Weighted clusters for a Kitaev–Heisenberg-type model on the star lattice, K = (1, 1), J = 1

Spins 1/2 with Pauli matrices σ = (X, Y, Z) sit on the infinite star lattice (3.12²). Its 2D cell has 18 sites (A1 to A18), and A16(1,−1) is A16 shifted by (1,−1) cells. Each cell's 27 bonds form two symmetry classes:
class 1, K₁ = 1: x-bonds A1–A10, A3–A4, A7–A12, A9–A13, A11–A17, A14–A16; y-bonds A1–A2, A3–A5, A6–A12, A8–A9, A11–A18, A14–A15; z-bonds A2–A10, A4–A5, A6–A7, A8–A13, A15–A16, A17–A18 (making triangles)
class 2, K₂ = 1: x-bonds A2–A6, A5–A8, A15–A18; y-bonds A4–A16(1,−1), A7–A13(0,1), A10–A17(1,0); z-bonds A1–A3, A9–A11, A12–A14 (making dimers)
H = Σ K σᵞᵢσᵞⱼ + J Σ σᵢ·σⱼ counts each bond once, with J = 1. Here γ is the bond's own axis. Bound the ground-state energy per site, e.

Bounds are rounded outwards (lower ones down, upper ones up). Unless stated otherwise, gaps and percentages come from the printed numbers.

Let k₁, k₂ be the means of ⟨σᵞσᵞ⟩ over each class and c₁, c₂ those of ⟨σ·σ⟩ over each class. Then e = k₁ + 0.5 k₂ + c₁ + 0.5 c₂. A symmetry that permutes the bonds' axes permutes X, Y and Z with them, by a rotation that includes time reversal if the permutation is odd. One bond is diagonal in Bell states, with levels −4, 0, 2, 2. Term by term, e ≥ −(3/2) × 4 = −6.0000.

Any state bounds e from above. These repeat a unit along the given cell vectors, perhaps with commuting or disjoint gates on top, so that interval arithmetic can evaluate them on the infinite lattice.
optimized unit | repeated by | e ≤
18 unentangled spins | (1,0) (0,1) | −1.5 + 10⁻⁶
18 spins with 27 commuting gates exp(−iθSᶻSᶻ), one a bond, in local axes | (1,0) (0,1) | −2.2043
one 12-site and one 6-site cluster | (1,0) (0,1) | −2.1498
one 12-site and one 6-site cluster joined by three 4-site and two 3-site gates | (1,0) (0,1) | −2.4010

For Anderson's cluster bound, spread one cell's total couplings, 18 for k₁, 9 for k₂, 18 for c₁ and 9 for c₂, over the matching terms in a cluster, to make an operator W. Averaged over its symmetry copies, ⟨W⟩ = 18e in the ground state, so e ≥ λ/18 for its lowest eigenvalue λ. The weights can be tuned, and other terms added with weights that cancel over equivalent places, since neither changes that average. These are six of 38 clusters tried with tuned weights, each the best trade-off of bound and simplicity in its size range, except V, picked as a weaker contrast:
I, A1 with two of its three neighbours and two further sites: A1, A2, A10, A6, A17(1,0)
II, a class-2 bond with its four neighbours and one further site: A2, A6, A1, A10, A7, A12, A3
III, A1 with its three neighbours and four further sites: A1, A3, A2, A10, A4, A5, A6, A17(1,0)
IV, A1 with two of its three neighbours and eight further sites: A1, A2, A10, A6, A17(1,0), A12, A11(1,0), A7, A18(1,0), A14, A9(1,0)
V, a class-1 bond with its three neighbours and six further sites: A1, A10, A2, A3, A17(1,0), A5, A18(1,0), A8, A15(1,0), A9, A16(1,0)
VI, a class-1 triangle with its three neighbours and six further sites: A1, A2, A10, A3, A6, A17(1,0), A4, A5, A7, A12, A11(1,0), A18(1,0)

The table has certified lower bounds on e, with the number of free weights in brackets. The gap is from a row's best bound to the best trial state's energy, relative to that energy's magnitude, 2.4010.
cluster | sites | bonds by class | equal weights | tuned weights | added pair terms | added four-site terms | gap | seconds
I | 5 | 3+2 | −2.8190 | −2.7621 (2) | −2.7589 (8) | −2.7589 (18) | 15% | 0.1
II | 7 | 6+2 | −2.9523 | −2.6552 (12) | −2.6155 (49) | not run | 8.9% | 0.5
III | 8 | 6+3 | −2.9286 | −2.6234 (8) | −2.5930 (28) | not run | 8.0% | 0.6
IV | 11 | 9+4 | −2.7754 | −2.6021 (10) | −2.5837 (53) | not run | 7.6% | 28
V | 11 | 7+4 | −3.3076 | −2.7337 (8) | −2.6575 (44) | not run | 11% | 23
VI | 12 | 12+3 | −3.0903 | −2.5798 (4) | −2.5763 (11) | not run | 7.3% | 5
On VI, tuned weights close 74% of the gap from −3.0903 and added pair terms 0.51%. The 8 sites of III beat the 11 of V by 0.0645.

Number the sites of VI from 1 to 12. Each row's terms share its weight evenly.
for | terms | equal weight | mean in a ground state of that W | tuned weight
k₁ | 1–2, 1–3, 2–3 | 4.5 | −0.159 | 10.37
k₁ | 4–7, 4–8, 5–9, 5–10, 6–11, 6–12 | 9 | −0.103 | 7.42
k₁ | 7–8, 9–10, 11–12 | 4.5 | −0.989 | 0.21
k₂ | 1–4, 2–5, 3–6 | 9 | −0.955 | 9
c₁ | 1–2, 1–3, 2–3 | 4.5 | −0.347 | 10.47
c₁ | 4–7, 4–8, 5–9, 5–10, 6–11, 6–12 | 9 | 0.005 | 6.15
c₁ | 7–8, 9–10, 11–12 | 4.5 | −2.978 | 1.38
c₂ | 1–4, 2–5, 3–6 | 9 | −2.891 | 9
Equal weights let c₁ be −2.978 on 7–8 but 0.005 on the equivalent 4–7. Tuning gives these two terms the weights 0.46 and 1.0, and both means become −0.714 in a mixture of the tuned W's lowest states. With these rounded weights, interval Cholesky factorization proves W ≥ −46.4366, so e ≥ −2.5799. The table's −2.5798 comes from a separate certificate, with the weights tuned to seven decimals.

That optimum still tells apart operators that the lattice makes equivalent. Added terms equalize the sets (a) and (b) in turn, each the best of up to four tried, using four of the seven further free weights.
set | added terms | mean just before its turn | weight
(a) | X₁X₂, X₂X₃, Y₁Y₃, Y₂Y₃, Z₁Z₂, Z₁Z₃ | −0.188 | −0.1
(a) | X₄X₈, X₆X₁₂, Y₄Y₇, Y₅Y₉, Z₅Z₁₀, Z₆Z₁₁ | −0.174 | 3.4
(a) | X₅X₉, X₅X₁₀, Y₆Y₁₂, Y₆Y₁₁, Z₄Z₇, Z₄Z₈ | −0.202 | −3.7
(a) | X₇X₈, X₁₁X₁₂, Y₇Y₈, Y₉Y₁₀, Z₉Z₁₀, Z₁₁Z₁₂ | −0.188 | 0.4
(b) | X₁X₁₂, X₃X₈, Y₁Y₉, Y₂Y₇, Z₂Z₁₁, Z₃Z₁₀ | −0.041 | −1.8
(b) | X₂X₇, X₂X₁₁, Y₃Y₁₀, Y₃Y₈, Z₁Z₉, Z₁Z₁₂ | −0.010 | 1.8
The eight earlier weights are now 10.4, 8, −0.4, 9, 10.3, 6.2, 1.5, 9. With this rounding, W ≥ −46.3756, so e ≥ −2.5765, a gain of 0.0034. With unrounded weights, the two steps bring 54% and 46% of the gain. The table's −2.5763 comes from a separate certificate, with all eleven free weights tuned to seven decimals.

The best lower bound is the table's entry for VI with added pair terms, whose certificate isn't printed. So −2.5763 ≤ e ≤ −2.4010, which is 0.9010 to 1.0763 below the unentangled state's −1.5.
uncertified mean | optimum of cluster VI | best trial state | difference × coefficient in e
k₁ | −0.3364 | −0.3172 | 0.0192
k₂ | −0.7361 | −0.6981 | 0.0190
c₁ | −0.7132 | −0.6021 | 0.1111
c₂ | −2.3171 | −2.2653 | 0.0259
The last column adds up to 0.1752, which differs from cluster VI's gap of 0.1753 owing to rounding.

Retuning cluster IV, without added terms, at other values of J gives these bounds, beside its uncertified means:
J | e ≥ | k₁ | k₂ | c₁ | c₂
0.25 | −1.2143 | −0.43 | −0.68 | −0.66 | −2.22
0.5 | −1.6669 | −0.39 | −0.72 | −0.70 | −2.28
0.75 | −2.1315 | −0.36 | −0.74 | −0.72 | −2.30
1.25 | −3.0762 | −0.32 | −0.76 | −0.74 | −2.32
1.5 | −3.5521 | −0.31 | −0.76 | −0.74 | −2.33
2 | −4.5072 | −0.30 | −0.77 | −0.74 | −2.34
Used as a trial state at another J, the original ground state has energy e + (c₁ + 0.5 c₂)(J − 1), which can't be below that row's bound. Since e ≤ −2.4010, J = 2 gives c₁ + 0.5 c₂ ≥ (−4.5072 + 2.4010)/1 ≥ −2.107 and J = 0.25 gives c₁ + 0.5 c₂ ≤ (−1.2143 + 2.4010)/(−0.75) ≤ −1.582.